Which solvable potential comes closest to a potential that changes its power?

In the continuum in three dimensions, H = −∇² + V(r) (ħ = 1, mass ½), with V(r) = 30(1 + r²)^(3/2). With n radial nodes, bound the levels (n = 0, ℓ = 3), (n = 1, ℓ = 2), (n = 3, ℓ = 0) and (n = 0, ℓ = 6) by pointwise comparison with solvable potentials. Errors, in brackets, are relative to the kinetic energy.

Bounds are rounded outwards (lower ones down, upper ones up). Errors and the gap come from the printed numbers.

Let U be V plus the centrifugal term. If U − W ≥ c everywhere, min–max puts each level above c plus W's level, and U − W ≤ c puts it below. Each c is proved in interval arithmetic, for rounded parameters. Only some of the forms tried are listed. On each side the last is the best, leaving aside any that barely improves on a simpler one. Errors are measured from the middle of the node count's interval.

For n = 0, ℓ = 3, U = 30(1 + r²)^(3/2) + 12/r², and a validated node count gives 95.129 < E < 95.130, with a kinetic energy near 34.5.
- The oscillator form, W = s(s − 1)/r² + b²r², has the level b(4n + 2s + 1). With s = 4 and b = 7.53: W = 12/r² + 56.7009r² and U − W ≥ 26.693, tightest at r ≈ 0.77. Adding 7.53·9 ≈ 67.770 gives E ≥ 94.46 (1.9%).
- From below, the search found no gain from moving s away from 4 in the oscillator form.
- The trigonometric Rosen–Morse form, W = s(s − 1)α²/sin²(αr) − bα cot(αr), has the level −b²/(2n + 2s)² + α²(n + s)² inside a wall at π/α. With α = 1.7, s = 4.93 and b = 28.7: W = 55.993461/sin²(1.7r) − 48.79 cot(1.7r) and U − W ≤ 33.79, tightest at r ≈ 0.57 and 0.92. Adding 8.381² − (28.7/9.86)² ≈ 61.769 gives E ≤ 95.56 (1.2%).
The gap is 3.2%. This is how far the two best curves lie from U:
r | 0.41 | 0.56 | 0.74 | 0.93 | 1.1
probability inside r | 2% | 14% | 50% | 85% | 97%
oscillator, below | 1.65 | 0.69 | 0.02 | 0.67 | 3.26
trigonometric Rosen–Morse, above | 2.14 | 0.002 | 0.19 | 0.01 | 1.68

For n = 1, ℓ = 2, U = 30(1 + r²)^(3/2) + 6/r², and a validated node count gives 111.46 < E < 111.47, with a kinetic energy near 43.7.
- Oscillator, with s = 3 and b = 7.68: W = 6/r² + 58.9824r² and U − W ≥ 25.2, tightest at r ≈ 0.85. Adding 7.68·11 ≈ 84.48 gives E ≥ 109.6 (4.3%).
- Trigonometric Rosen–Morse, with α = 1.8, s = 3.79 and b = 23.7: W = 34.260084/sin²(1.8r) − 42.66 cot(1.8r) and U − W ≤ 44.84, tightest at r ≈ 0.39 and 1.0. Adding 8.622² − (23.7/9.58)² ≈ 68.22 gives E ≤ 113.1 (3.7%).

For n = 3, ℓ = 0, U = 30(1 + r²)^(3/2), and a validated node count gives 144.51 < E < 144.52, with a kinetic energy near 62.3.
- Oscillator, with s = 1 and b = 7.94: W = 63.0436r² and U − W ≥ 21.79, tightest at r ≈ 0.98. Adding 7.94·15 ≈ 119.10 gives E ≥ 140.8 (6.0%).
- Trigonometric Rosen–Morse, with α = 1.9, s = 2 and b = 19.2: W = 7.22/sin²(1.9r) − 36.48 cot(1.9r) and U − W ≤ 70.72, tightest at r ≈ 0.21 and 1.2. Adding 9.5² − (19.2/10)² ≈ 86.56 gives E ≤ 157.3 (21%).

For n = 0, ℓ = 6, U = 30(1 + r²)^(3/2) + 42/r², and a validated node count gives 141.812 < E < 141.813, with a kinetic energy near 60.1.
- Oscillator, with s = 7 and b = 7.93: W = 42/r² + 62.8849r² and U − W ≥ 21.95, tightest at r ≈ 0.98. Adding 7.93·15 ≈ 118.950 gives E ≥ 140.90 (1.5%).
- The Morse form, W = α²b²(e^(−2α(r − s)) − 2e^(−α(r − s))), has the level −α²(b − n − ½)² if b > n + ½, on the whole line, which only lowers it. With α = 0.89, s = 0.911 and b = 21.3: W = 359.367849[e^(−1.78(r − 0.911)) − 2e^(−0.89(r − 0.911))] and U − W ≥ 484.025, tightest at r ≈ 1.1. Adding −(0.89·20.8)² ≈ −342.694 gives E ≥ 141.33 (0.80%).
- Trigonometric Rosen–Morse, with α = 1.3, s = 8.82 and b = 73.5: W = 116.563356/sin²(1.3r) − 95.55 cot(1.3r) and U − W ≤ 27.994, tightest at r ≈ 0.81 and 1.2. Adding 11.466² − (73.5/17.64)² ≈ 114.108 gives E ≤ 142.11 (0.50%).

By these comparisons, the step from (n = 0, ℓ = 3) up to (n = 1, ℓ = 2) is between 14.0 and 18.7, which proves their order.